A sum of squares for a multi-spin Ising model in a transverse field on the complete bipartite graph of 2 + 3 sites

Each site has a spin ½ with Pauli matrices X, Y, Z, and a string is a product of these. Enclose the lowest eigenvalue E₀ of
  (a) H = 2Z₁Z₂Z₃Z₄ + 2Z₁Z₂Z₃Z₅ + 2Z₁Z₂Z₄Z₅ − X₁ − X₂ − 2X₃ − 2X₄ − 2X₅
  (b) H = −Z₁Z₂Z₃Z₄ − Z₁Z₂Z₃Z₅ − Z₁Z₂Z₄Z₅ − X₁ − X₂ − X₃ − X₄ − X₅

Bounds are rounded outwards (lower ones down, upper ones up). Unless stated otherwise, percentages come from the rounded numbers as printed.

(a) Giving each term its own lowest eigenvalue, E₀ ≥ −14. The aim is to write the energy as a constant plus squares A†A, whose means cannot be negative. H is unchanged by the site permutations (3 4 5), (1 2) and (3 4). Average the ground state over the group that these generate, and write ≃ between operators that then have equal means. Then H ≃ 6Z₁Z₂Z₃Z₄ − 2X₁ − 6X₃. In A†A, two strings with real coefficients leave a cross term only if they commute, and a relative factor i reverses that. Take
  A₁ = 3 + 11Z₁Z₂Z₄Z₅ + 3Z₃Z₄ + 3Z₃Z₅ + Z₄Z₅ + 3iZ₁Z₂Y₃Z₄ − 8iZ₁Y₂Z₄Z₅
    A₁†A₁ = 222 + 66Z₁Z₂Z₄Z₅ + 24Z₃Z₄ + 24Z₃Z₅ + 24Z₄Z₅ + 66Z₁Z₂Z₃Z₅ + 66Z₁Z₂Z₃Z₄ + 22Z₁Z₂ − 176X₂ + 18Z₁Z₂X₃ + 18Z₁Z₂X₃Z₄Z₅ ≃ 222 + 198Z₁Z₂Z₃Z₄ + 72Z₃Z₄ + 22Z₁Z₂ − 176X₁ + 18Z₁Z₂X₃ + 18Z₁Z₂Z₃Z₄X₅
  A₂ = 10 + 3Z₁Z₂Z₃Z₄ − 9X₄ − Z₃Z₄ + Z₃Z₅ − Z₄Z₅ + 3iZ₁Z₂Y₄Z₅
    A₂†A₂ = 202 + 60Z₁Z₂Z₃Z₄ − 180X₄ − 22Z₃Z₄ + 22Z₃Z₅ − 22Z₄Z₅ − 6Z₁Z₂ + 60Z₁Z₂Z₄Z₅ − 6Z₁Z₂Z₃Z₅ − 6Z₁Z₂Z₃X₄Z₅ − 6Z₁Z₂X₄ ≃ 202 + 114Z₁Z₂Z₃Z₄ − 180X₃ − 22Z₃Z₄ − 6Z₁Z₂ − 6Z₁Z₂Z₃Z₄X₅ − 6Z₁Z₂X₃
Let W = A₁†A₁ + 3A₂†A₂, and compare it with the energy term by term:
operator | coefficient in W | in 90H
Z₁Z₂Z₃Z₄ | 198 + 3·114 = 540 | 540
X₁ | −176 | −180
X₃ | 3·(−180) = −540 | −540
Z₃Z₄ | 72 + 3·(−22) = 6 | 0
Z₁Z₂ | 22 + 3·(−6) = 4 | 0
Z₁Z₂X₃ | 18 + 3·(−6) = 0 | 0
Z₁Z₂Z₃Z₄X₅ | 18 + 3·(−6) = 0 | 0
1 | 222 + 3·202 = 828 | 0
So 90H ≃ W − 828 − 4X₁ − 6Z₃Z₄ − 4Z₁Z₂. As ⟨W⟩ ≥ 0 and no string's mean exceeds 1 in size, E₀ ≥ (−828 − 4 − 6 − 4)/90 = −421/45 ≥ −9.3556.

For an upper bound, start from the state with X₁ = X₂ = X₃ = X₄ = X₅ = 1. With c = cos θ and s = sin θ, U = exp(iθG/2) has U†PU = cP + i·sPG if P anticommutes with G. Apply U in turn for
  G = Z₁Z₂Y₄Z₅, c₁ = 24/25, s₁ = −7/25
  G = Z₁Z₂Y₃Z₅, c₂ = 24/25, s₂ = −7/25
  G = Z₁Z₂Z₃Y₄, c₃ = 24/25, s₃ = −7/25
Only products of the fixed strings have nonzero means in the starting state, so ⟨Z₁Z₂Z₃Z₄⟩ = c₁s₃ = −168/625, ⟨Z₁Z₂Z₃Z₅⟩ = s₂ = −7/25, ⟨Z₁Z₂Z₄Z₅⟩ = s₁c₃ = −168/625, ⟨X₁⟩ = ⟨X₂⟩ = c₁c₂c₃ = 13824/15625, ⟨X₃⟩ = c₂c₃ = 576/625, ⟨X₄⟩ = c₁c₃ = 576/625, ⟨X₅⟩ = c₁c₂ = 576/625. This gives ⟨H⟩ = 2·(−168/625) + 2·(−7/25) + 2·(−168/625) − 13824/15625 − 13824/15625 − 2·(576/625) − 2·(576/625) − 2·(576/625) ≤ −8.9342.

Hence −9.3556 ≤ E₀ ≤ −8.9342, a gap of 4.7% of the trial energy's depth below the spectrum's mean (at 0). Numerically (uncertified) E₀ ≈ −9.1160, so the lower bound has 57% of the slack. Of the unrounded lower bound's slack in the ground state, in shares rounded to add up, the squares in turn hold 32%, 20%, and the leftover terms 48%.

(b) Term by term, E₀ ≥ −8. Average as before. Then H ≃ −3Z₁Z₂Z₃Z₄ − 2X₁ − 3X₃. Take
  A₁ = 2 − 8Z₁Z₂Z₄Z₅ + 2Z₃Z₄ + 2Z₃Z₅ − iZ₁Z₂Y₃Z₄ − iZ₁Z₂Y₃Z₅ + 2iY₁Z₂Z₄Z₅ + 5iZ₁Y₂Z₄Z₅
    A₁†A₁ = 107 − 32Z₁Z₂Z₄Z₅ + 8Z₃Z₄ + 8Z₃Z₅ − 32Z₁Z₂Z₃Z₅ − 32Z₁Z₂Z₃Z₄ − 32X₁ − 80X₂ + 10Z₄Z₅ − 8Z₁Z₂X₃ − 8Z₁Z₂X₃Z₄Z₅ + 20X₁X₂ ≃ 107 − 96Z₁Z₂Z₃Z₄ + 26Z₃Z₄ − 112X₁ − 8Z₁Z₂X₃ − 8Z₁Z₂Z₃Z₄X₅ + 20X₁X₂
  A₂ = 9 − 10X₃ − Z₃Z₄ − Z₃Z₅ − 2iZ₁Z₂Y₃Z₄ − 2iZ₁Z₂Y₃Z₅
    A₂†A₂ = 191 − 180X₃ − 18Z₃Z₄ − 18Z₃Z₅ − 40Z₁Z₂Z₃Z₄ − 40Z₁Z₂Z₃Z₅ + 10Z₄Z₅ + 8Z₁Z₂X₃ + 8Z₁Z₂X₃Z₄Z₅ ≃ 191 − 180X₃ − 26Z₃Z₄ − 80Z₁Z₂Z₃Z₄ + 8Z₁Z₂X₃ + 8Z₁Z₂Z₃Z₄X₅
Let W = A₁†A₁ + A₂†A₂:
operator | in W | in 60H
Z₁Z₂Z₃Z₄ | −96 − 80 = −176 | −180
X₁ | −112 | −120
X₃ | −180 | −180
Z₃Z₄ | 26 − 26 = 0 | 0
Z₁Z₂X₃ | −8 + 8 = 0 | 0
Z₁Z₂Z₃Z₄X₅ | −8 + 8 = 0 | 0
X₁X₂ | 20 | 0
1 | 107 + 191 = 298 | 0
So 60H ≃ W − 298 − 4Z₁Z₂Z₃Z₄ − 8X₁ − 20X₁X₂. Thus E₀ ≥ (−298 − 4 − 8 − 20)/60 = −11/2 = −5.5.

For an upper bound, start from the state with X₁ = X₂ = X₃ = X₄ = X₅ = 1. Apply U in turn for
  G = Z₁Z₂Y₄Z₅, c₁ = 24/25, s₁ = 7/25
  G = Z₁Z₂Y₃Z₅, c₂ = 24/25, s₂ = 7/25
  G = Z₁Z₂Z₃Y₄, c₃ = 40/41, s₃ = 9/41
Then ⟨Z₁Z₂Z₃Z₄⟩ = c₁s₃ = 216/1025, ⟨Z₁Z₂Z₃Z₅⟩ = s₂ = 7/25, ⟨Z₁Z₂Z₄Z₅⟩ = s₁c₃ = 56/205, ⟨X₁⟩ = ⟨X₂⟩ = c₁c₂c₃ = 4608/5125, ⟨X₃⟩ = c₂c₃ = 192/205, ⟨X₄⟩ = c₁c₃ = 192/205, ⟨X₅⟩ = c₁c₂ = 576/625. This gives ⟨H⟩ = −216/1025 − 7/25 − 56/205 − 4608/5125 − 4608/5125 − 192/205 − 192/205 − 576/625 ≤ −5.3569.

Hence −5.5 ≤ E₀ ≤ −5.3569, a gap of 2.7% of the trial energy's depth below the spectrum's mean (at 0). Numerically E₀ ≈ −5.4089, so the lower bound has 64% of the slack. The squares hold 22%, 11%, and the leftover terms 67%.